Cutting a 2×5 ladder into fragments: lower bounds in the attractive Hubbard model

The 10 sites have one orbital each, and the 13 bonds are 1–2–3–4–5, 6–7–8–9–10, 1–6, 2–7, 3–8, 4–9 and 5–10. The Hamiltonian is H = −t Σ hᵢⱼ + U Σ nᵢ↑nᵢ↓, where hᵢⱼ = Σσ (c†ᵢσ cⱼσ + h.c.) hops along a bond. Here t = 1 and U = −2, so energies are in units of t.

We bound E₀, the lowest energy of this finite lattice model with nine electrons, using interacting pieces of at most six sites.

Bounds are rounded outwards (lower ones down, upper ones up, after a tiny safety margin that can shift even round values). Gaps and percentages come from the printed numbers.

From above, the best determinant found gives −17.035 and a Lanczos vector of spin 1/2 over 52,920 determinants gives E₀ ≤ −17.584, with a hopping energy of −12.3. For a lower bound, put xᵢ = nᵢ − 1 and qᵢ = xᵢ²/2. Since Σxᵢ = −1, the on-site terms equal −2Σqᵢ + 1, and any multiple μ(Σxᵢ + 1) can be subtracted. If H is cut into pieces, E₀ is at least the sum of their lowest eigenvalues, each taken over all electron numbers N and spins S (Anderson's bound).

Start with the bonds. Each term is shared equally among those of the 13 pieces that contain it. Here μ = −1.8, which leaves a constant of 2.8. Like pieces share a row.

piece | how many | N, S | energy ≥
−h₁₂ − q₁ − (2/3)q₂ + 0.9x₁ + 0.6x₂ | 4 | 2, 0 | −2.493
−h₁₆ − (q₁ + q₆) + 0.9(x₁ + x₆) | 2 | 0, 0 | −2.801
−h₂₃ − (2/3)(q₂ + q₃) + 0.6(x₂ + x₃) | 7 | 2, 0 | −2.361

So E₀ ≥ 2.8 − 4×2.493 − 2×2.801 − 7×2.361 = −29.301. The pieces' ground states disagree: ⟨q₁⟩ is 0.308 in {1, 2} but 0.500 in {1, 6} (the symmetry-averaged trial state has 0.321). Moving a little of a term to the piece where it contributes the higher energy raises the sum.

The next table tunes the shares, then adds a free-electron piece that spans the whole graph (its minimum is −Σ|one-electron levels|), and then lets overlapping pieces trade terms Sᵢ·Sⱼ, xᵢxⱼ and longer hops that cancel in the sum. Each entry has its own tuned μ. A piece that lies inside a larger one is dropped.

pieces | how many | sites in each | equal | tuned | free piece | trades | gap/hopping energy | seconds
bonds | 13 | 2 | −29.03 | −28.69 | −20.98 | −20.98 | 28% | 0.5
stars (a site and its neighbours) | 10 | 3–4 | −21.77 | −20.72 | −19.74 | −19.63 | 17% | 0.5
connected triples | 22 | 3 | −23.77 | −23.02 | −20.16 | −20.09 | 20% | 0.9
squares | 4 | 4 | −20.85 | −20.79 | −19.62 | −19.60 | 16% | 0.4
connected sets of four | 32 | 4 | −23.18 | −19.40 | −19.25 | −19.02 | 12% | 4.8
fused squares (joined in pairs where they share a bond) | 3 | 6 | −19.34 | −18.67 | −18.63 | −18.40 | 6.6% | 8.6
bonds with all their neighbours | 7 | 6 | −20.57 | −18.67 | −18.63 | −18.40 | 6.6% | 15

For the bonds with all their neighbours, the three steps remove 64%, 1% and 8% of the equal shares' gap.

Here is a whole certificate on the fused squares, with the shares from the column “trades” rounded. Here μ = −0.13, which leaves a constant of 1.13. Copies are images under the symmetries of H. A piece's slack is its mean in the symmetry-averaged trial state less its bound.

piece | copies | N, S | energy ≥ | slack
−0.92(h₁₂ + h₆₇) − 0.01(h₁₃ + h₁₇ + h₂₆ + h₆₈) − 0.94h₁₆ − 0.14(h₁₈ + h₃₆ + h₃₈) − 0.48(h₂₃ + h₇₈) − 0.86h₂₇ + 0.01(h₂₈ + h₃₇) − 2(q₁ + q₆) − 1.95(q₂ + q₇) + 0.11(q₃ + q₈) + 0.13(x₁ + x₆) + 0.11(x₂ + x₇) + 0.08(x₃ + x₈) − 0.02(x₂x₃ + x₇x₈) + 0.03(x₂x₇ + x₃x₈) + 0.01(x₂x₈ + x₃x₇) − 0.39(S₂·S₃ + S₇·S₈) + 0.1S₂·S₇ − 0.13(S₂·S₈ + S₃·S₇) − 0.25S₃·S₈ | 2 | 4, 1 | −6.983 | 0.244
−0.38(h₂₃ + h₃₄ + h₇₈ + h₈₉) + 0.01(h₂₄ + h₇₉) − 0.18(h₂₇ + h₄₉) − 0.16(h₂₉ + h₄₇) − 0.75h₃₈ − 0.05(q₂ + q₄ + q₇ + q₉) − 2.22(q₃ + q₈) + 0.01(x₂ + x₄ + x₇ + x₉) + 0.02(x₂x₃ + x₃x₄ + x₇x₈ + x₈x₉) − 0.03(x₂x₇ + x₄x₉) − 0.01(x₂x₈ + x₃x₇ + x₃x₉ + x₄x₈) − 0.06x₃x₈ + 0.39(S₂·S₃ + S₃·S₄ + S₇·S₈ + S₈·S₉) − 0.1(S₂·S₇ + S₄·S₉) + 0.13(S₂·S₈ + S₃·S₇ + S₃·S₉ + S₄·S₈) + 0.5S₃·S₈ | 1 | 4, 0 | −3.957 | 0.188
−0.08(h₁₂ + h₄₅ + h₆₇ + h₉,₁₀) + 0.01(h₁₃ + h₁₇ + h₂₆ + h₃₅ + h₄,₁₀ + h₅₉ + h₆₈ + h₈,₁₀) − 0.06(h₁₆ + h₅,₁₀) + 0.14(h₁₈ + h₃₆ + h₃,₁₀ + h₅₈) − 0.14(h₂₃ + h₃₄ + h₇₈ + h₈₉) − 0.01(h₂₄ + h₂₈ + h₃₇ + h₃₉ + h₄₈ + h₇₉) + 0.04(h₂₇ + h₄₉) + 0.16(h₂₉ + h₄₇) + 0.03h₃₈ + 0.01(x₂ + x₄ + x₇ + x₉) − 0.03(x₃ + x₈) | 1 | free | −1.628 | 0.160

So E₀ ≥ 1.13 − 2×6.983 − 3.957 − 1.628 = −18.421. The slacks of all copies add up to 0.836, which is this certificate's gap up to rounding, and 58% of that lies in the piece on {1, 2, 3, 6, 7, 8} and its image. The best entry in the table of all the cuts gives −18.40 ≤ E₀ ≤ −17.584.